Stretching zero-point energy of iodostibine

Consider the 3 bonds of iodostibine (SMILES [SbH2][I]), leaving out all other motion: 1 is Sb–I (2.762 Å, a = 1.25 Å⁻¹); 2 and 3 are Sb–H (1.717 Å, a = 1.41 Å⁻¹). With Δrᵢ a bond's extension and aᵢ its Morse parameter, let xᵢ = aᵢΔrᵢ ∈ ℝ, pᵢ = −i∂/∂xᵢ and yᵢ = 1 − exp(−xᵢ). Wilson's kinetic matrix and B3LYP/def2-TZVPP force constants, rounded and without couplings under 0.4%, give symmetric matrices g and f. In cm⁻¹, H = p·gp + y·fy, with

p·gp = 0.425p₁² + 33.5(p₂² + p₃²) − 0.037(p₁p₂ + p₁p₃),
y·fy = 21600y₁² + 27600(y₂² + y₃²) + 470(y₁y₂ + y₁y₃).

Bound its lowest eigenvalue E. All claims are about this model, not about experiment.

Bounds, including any figure marked "at least", are rounded outwards (lower ones down, upper ones up); within lower bounds, ε and d·η/2 are rounded up, and the bonds' energies down, while the full N is shrunk slightly. The percentages below come from the printed numbers.

Uncoupled, each bond would be a Morse oscillator with energy √(gᵢᵢfᵢᵢ) − gᵢᵢ/4, in all 95.70607 + 2·953.18623 = 2002.07853. Since |2gᵢⱼpᵢpⱼ| ≤ ε(gᵢᵢpᵢ² + gⱼⱼpⱼ²) for ε = |gᵢⱼ|/√(gᵢᵢgⱼⱼ), and likewise for f, paying for the cross terms leaves the shares (0.99, 0.995, 0.995) of the gᵢᵢ and (0.98, 0.99, 0.99) of the fᵢᵢ. So E ≥ 94.26 + 2·946.01 = 1986.28, and with one quantum in bond 1 the next level is at least 2174.19.

Completing a square with any vector field F(x) gives p·gp ≥ div F − F·g⁻¹F. Take F = N(y − η) for a matrix N with diagonal d, so that div F = Σdᵢ(1 − yᵢ), and put η = f⁻¹d/2. What remains is a quadratic form, and

E ≥ tr N − d·η/2 whenever f − Nᵀg⁻¹N ⪰ 0.

For N = diag(94.4, 960.7, 960.7) that matrix has the pivots 631, 27.0, 8.41, and E ≥ 2015.8 − 16.80. The choice N = √(gf) makes the matrix vanish. Its trace is half the sum of the harmonic frequencies 191.6, 1923.1, 1923.1, which before their rounding is at least 2018.916388. It has d = (95.80, 961.56, 961.56) and η = (0.00184, 0.0174, 0.0174), whose unrounded values give d·η/2 ≤ 16.822991. A rounded version that passes the test exactly is N = [95.79, −0.39, −0.39; 7.07, 961.55, 0; 7.07, 0, 961.55], which gives 2002.067.

From above, take the product of exp(−bᵢ(1 − mᵢ)xᵢ + bᵢyᵢ), with b = (225.4, 28.7, 28.7) and means ⟨y⟩ = m = (0.00184, 0.0174, 0.0174). Its energy is 992.5301 (kinetic) + 992.7660 (variances) + 16.8156 (m·fm). Ritz's method multiplies it by polynomials in y. Each distance below is to the best opposite bound, 2002.093415 or 2002.093416, relative to the anharmonic correction 16.822991.

method | bound | distance | time
N diagonal | ≥ 1999.00 | 18% | 20 ms
N full (9 entries) | ≥ 2002.093397 | 0.00011% | 3 ms
degree 0 (1 function) | ≤ 2002.112 | 0.11% | 20 ms
degree 2 (10 functions) | ≤ 2002.09370 | 0.0017% | 20 ms
degree 4 (35 functions) | ≤ 2002.093416 | 5.9×10⁻⁶% | 20 ms
degree 6 (84 functions) | ≤ 2002.093416 | 5.9×10⁻⁶% | 20 ms

Temple's inequality, with the variance 2.390×10⁻⁵ at degree 6 and the next level's bound 2174.19, gives E ≥ 2002.093415. That beats the full N. So 2002.093415 ≤ E ≤ 2002.093416 for iodostibine, and the uncoupled value is too low by at least 0.014.

Forcing some entries of N to zero, and maximizing its trace again, shows what the 2 kinds of pair with the largest |NᵢⱼNⱼᵢ| are worth; the loss is the fall in the lower bound. Couplings are relative to the geometric mean of the diagonal, and the correlation of the y's is the Ritz state's.

pairs | bonds | in g | in f | correlation | loss
(1,2) (1,3) | Sb–I, Sb–H | −0.005 | 0.010 | −0.004 | 2.0
(2,3) | Sb–H, Sb–H | 0 | 0 | 1×10⁻⁵ | <0.3

For other masses, recalculate the full N, and the Ritz value at degree 6 with b and m adapted to the new g. A deuteron on bond 2 makes g₂₂ = 16.89 and 1727.4399 ≤ E ≤ 1727.4401.

Gaps and ratios use the printed bounds unless stated. Intermediate decimals and uncertified values are each rounded from full precision. The final lower bound is from Temple's inequality. The rounded N that is printed proves less.